A moment bootstrap for the Hubbard model on the triangular lattice at n = 1

Spin-½ electrons move on an infinite two-dimensional lattice. The bond vectors, in the lattice basis, are (1,0), (0,1), (1,1). Each site has six bonds.

  H = −Σ_bonds t T_ij + Σ_sites U d_i,

with T_ij = Σ_σ (c†_iσ c_jσ + h.c.), n_i = n_i↑ + n_i↓ and d_i = n_i↑ n_i↓. Here t = 1 and U = 6. There is n = 1 electron per site, and e is the ground-state energy per site. Which families of operators raise the lower bound on e most?

Bounds on e are rounded outwards (lower ones down, upper ones up), and a tiny safety margin can shift even round values. Gaps and percentages come from the rounded bounds.

For any operators O_a, the matrix ⟨O_a† O_b⟩ is positive semidefinite. The expectation values (moments) of a ground state averaged over the symmetries of H obey this. So the least energy of all symmetric moments that do, and that have the given density, is a lower bound, which a sum of squares certifies. Sites are named by position, so 10 is the site at (1,0). The equation of motion
  [c↑(11), H] = −[c↑(00) + c↑(01) + c↑(10) + c↑(12) + c↑(21) + c↑(22)] + 6 n↓(11) c↑(11)
suggests which O to try.

Positive density matrices on single bonds, kept throughout, give e ≥ −4.6847. At that optimum the amplitudes g = ⟨c†_i↑ c_j↑⟩ around a site have Σg² = 6 × 0.4851² ≈ 1.412, above Pauli's limit ⟨n↑⟩(1 − ⟨n↑⟩) = 0.500 × 0.500 ≈ 0.250. Operators are taken from windows: those of radius 0 to 2, counted in bonds, around the sites 00 01 hold 2, 10 and 24 sites. Taking as O every c_i and c†_i in the largest window gives −1.9769. That optimum has Σg² = 6 × 0.172² ≈ 0.178. The site is empty, spin up, spin down or doubly occupied with probabilities 0.0153, 0.4847, 0.4847 and 0.0153, for which Cauchy–Schwarz allows 0.4847(√0.0153 + √0.0153)² ≈ 0.030, so no state has these moments. Adding b_iσ = (2n_i,−σ − 1)c_iσ gives −1.1593. With windows of radius 0, 1 and 2 this bound is −4.6847, −1.2028 and −1.1593.

Upper bounds come from trial states. Uncorrelated sites, filled at random so as to minimize just the on-site terms, have energy 0. A Hartree–Fock state in a quadrupled cell (local spins up to 0.38, hardly any net spin) gives e ≤ −0.6521. Separate strips holding 5/6 of the bonds, in matrix-product states of bond dimension 120, give e ≤ −0.6532. A gap is the distance from a lower bound to −0.6532, relative to the energy 0.6532 gained over the uncorrelated sites.

Each round now tries every remaining family and keeps the best. One-site operators fill the window of radius 2, and the others that of radius 1, which has 19 bonds. Here a pair i, j is a bond; a triple i, j, k is any three connected sites; l is two bonds from i; ñ_i = n_i − 1; S is the spin. Adjoints and all spin components are included. The 4-site ρ is the density matrix of the sites 00 01 10 11. A ground state also has ⟨[H, O]⟩ = 0, which is tried for number-conserving O of low degree whose equation needs no new moments. Trials above a size limit were skipped. Each entry is the rise of the rounded lower bound, in percent of the distance 0.5061 from −1.1593 to the upper bound, and 0 stands for anything under 0.05.
family | new moments at first | round 1 | round 2 | round 3 | round 4 | round 5 | round 6
{n_i, n_i², S_i, c†_i c_j} | 139 | 0 | 0 | 0 | 0 | 0 | 0
{c_i c_i, c_i c_j} | 55 | 0 | 0 | 0 | 0 | 0.2 | 0
ñ_i c_j | 105 | 7.9 | 1.1 | 0.2 | 0.2 | 0.7 | kept
S_i c_j | 142 | 26.4 | kept | kept | kept | kept | kept
c†_i c_j c_j | 106 | 0.8 | 0.4 | 0.4 | 0.7 | kept | kept
S_i b_j | 142 | 9.7 | 3.5 | kept | kept | kept | kept
ñ_i ñ_j c_k | 1018 | 0 | 0 | not tried | not tried | not tried | not tried
ñ_i c_l | 157 | 0.1 | 0.1 | 0.2 | 0.2 | 0.2 | 0.2
4-site ρ | 261 | 1.3 | 0.2 | 0.5 | kept | kept | kept
⟨[H, O]⟩ = 0 | 0 | no equations | no equations | no equations | no equations | 0 | 0.8
Once ñ_i c_j is in, the gain from ⟨[H, O]⟩ = 0 grows from 0% to 0.8%. Once c†_i c_j c_j is in, the gain from ñ_i c_j grows from 0.2% to 0.7%. Most of what ñ_i c_j offered in round 1 is also supplied by S_i c_j.

In the ladder each row adds to those above it. The last columns are some uncertified means at one optimum. Sums and limits use their unrounded values.
added | moments | largest matrix | seconds for this solve alone | lower bound | gap | d_i | T_ij | S_i·S_j | Σg² | its Cauchy–Schwarz limit
bonds only | 10 | 4 | <0.1 | −4.6847 | 617% | 0.189 | 1.940 | −0.466 | 1.412 | 0.235
c_i | 20 | 24 | <0.1 | −1.9769 | 203% | 0.015 | 0.690 | −0.727 | 0.178 | 0.030
b_i | 40 | 48 | <0.1 | −1.1593 | 77% | 0.091 | 0.568 | −0.386 | 0.121 | 0.149
S_i c_j | 182 | 86 | 0.5 | −1.0258 | 57% | 0.116 | 0.573 | −0.120 | 0.123 | 0.178
S_i b_j | 440 | 124 | 2 | −1.0081 | 54% | 0.120 | 0.576 | −0.107 | 0.125 | 0.183
4-site ρ | 666 | 124 | 2 | −1.0057 | 54% | 0.121 | 0.578 | −0.102 | 0.125 | 0.184
c†_i c_j c_j | 873 | 162 | 4 | −1.0020 | 53% | 0.122 | 0.577 | −0.097 | 0.125 | 0.184
ñ_i c_j | 1138 | 200 | 7 | −0.9985 | 53% | 0.121 | 0.576 | −0.096 | 0.124 | 0.184
⟨[H, O]⟩ = 0 | 1138 | 200 | 10 | −0.9946 | 52% | 0.128 | 0.587 | −0.096 | 0.129 | 0.190
A spin with six neighbours has Σ_j S_i·S_j ≥ −2. In the row 'b_i', a site holds a spin with probability 0.818, which allows −1.636, yet the sum is −2.315. The later rows respect this to 0.01.

From the bound −0.9946 after round 6, leaving out c_i costs 0.3004; b_i costs 0.1990; S_i c_j costs 0.0675; c†_i c_j c_j costs 0.0100; S_i b_j costs 0.0088; ñ_i c_j costs 0.0073; ⟨[H, O]⟩ = 0 costs 0.0039; 4-site ρ costs 0.0013.

The gap 0.3414 of the best bound splits among the terms of H by the difference of their uncertified means:
term | coefficient per site | mean in the bound | in the best trial state | part of the gap
d_i | 6 | 0.1280 | 0.0938 | −0.205
T_ij | −3 | 0.5874 | 0.4053 | 0.546

Result: −0.9946 ≤ e ≤ −0.6532, a gap of 52%.